A Delsarte–Yudin test of the axes through an extended cyclic code of length 64 and dimension 13 over GF(2) as a ground state of 1/(r² + 1)² on ℝP⁶³

N = 4096 undirected axes in ℝ⁶⁴ act as classical particles. Two at an angle θ have the distance r = sin θ. The energy E sums 1/(r² + 1)² over all 8386560 pairs, and E₀ is its minimum. The candidate is the axes through the sequences of length 63 over GF(2) that obey the linear recurrence with characteristic polynomial z¹³ + z¹⁰ + z⁹ + z⁶ + z⁵ + 1, each followed by its sum, with each symbol replaced by ±1 and the whole vector normalized.

Bounds are rounded outwards (lower ones down, upper ones up). Unlike other decimals, differences from a bound (also as percentages) use its printed value, and shares of the slack are rounded so that they add up.

Words that differ in w places have the inner product 1 − (1/32)w. The code is linear, and listing it gives each word's partners as 588 at w = 24, 1680 at w = 28, 3654 at w = 32, 1680 at w = 36, 588 at w = 40, 1 at w = 64. Opposite points share an axis, so the counts at ± each inner product are added and halved.

With t = cos²θ, a pair has f(t) = 1/(2 − t)². The zonal polynomials of ℝP⁶³ are P₁ = (64t − 1)/63, P₂ = (1496t² − 132t + 1)/1365, P₃ = (22848t³ − 4760t² + 204t − 1)/18291, P₄ = (269952t⁴ − 99456t³ + 10080t² − 280t + 1)/180297, … Decimals are calculated from unrounded values, and then rounded.
t | partners n | f | P₁ | P₂ | P₃ | P₄
0 | 1827 | 1/4 | −1/63 | 1/1365 | −1/18291 | 1/180297
1/64 | 1680 | 4096/16129 | 0 | −17/33280 | 217/3567616 | −7.0848×10⁻⁶
1/16 | 588 | 256/961 | 1/21 | −3/2912 | −27/390208 | 463/30770688
So E/N = ½ Σ n f = 520.01352. The candidate's structure factors S_k = 1 + Σ n P_k are S₁ = 0, S₂ = 1819/2080, S₃ = 214417/222976, S₄ = 1.0071, so it's a 1-design. Any configuration's S_k are sums of squares, and for h = Σ c_k P_k,
2E/N = 4096c₀ − h(1) + Σ n (f − h) + Σ_(k≥1) c_k S_k.
A bound needs h ≤ f and c₁, c₂, … ≥ 0.

Interpolating f at its own 0, 1/64, 1/64, 1/16, 1/16 gives Newton coefficients 1/4, 4080/16129, 0.19146419, 0.13264533, 0.085920221, and h = 0.25404638 + 0.26364309 P₁ + 0.1978617 P₂ + 0.12508227 P₃ + 0.057384862 P₄. It proves E₀/N ≥ 519.8379, and misses the candidate by (c₂S₂ + c₃S₃ + c₄S₄)/2 ≈ 0.176.

In an ideal 2-design, the 4095 partners would have Σt = 63, Σt² = 21/11. Radau quadrature puts them at 0 and the root of 33t − 1, with weights 2016, 2079. The divided differences of f at 0, 1/33, 1/33 are
order 0: 1/4, 1089/4225, 1089/4225
order 1: 4323/16900, 71874/274625
order 2: 0.19529631
Newton's products expand as
t = 1/64 + (63/64) P₁
t(t − 1/33) = 1/4224 + (1365/23936) P₁ + (1365/1496) P₂
So h = 0.25404309 + 0.26293914 P₁ + 0.17819483 P₂. The slack f − h = (1089/1098500)t(t − 1/33)²(524 − 197t)/(2 − t)² is nonnegative on [0, 1). Hence E₀/N ≥ (4096c₀ − h(1))/2 ≈ (4096 × 0.25404309 − 190913/274625)/2, and
519.9326 ≤ E₀/N ≤ 520.0136.

These bounds differ by 0.0810, which is 55% of the 0.146 saved over random positions. Of the slack, 0.5% comes from t = 1/64, 3.2% from t = 1/16 and 96.3% from S₂.

Lower degrees give 519.84 (degree 1, contacts at 0.015).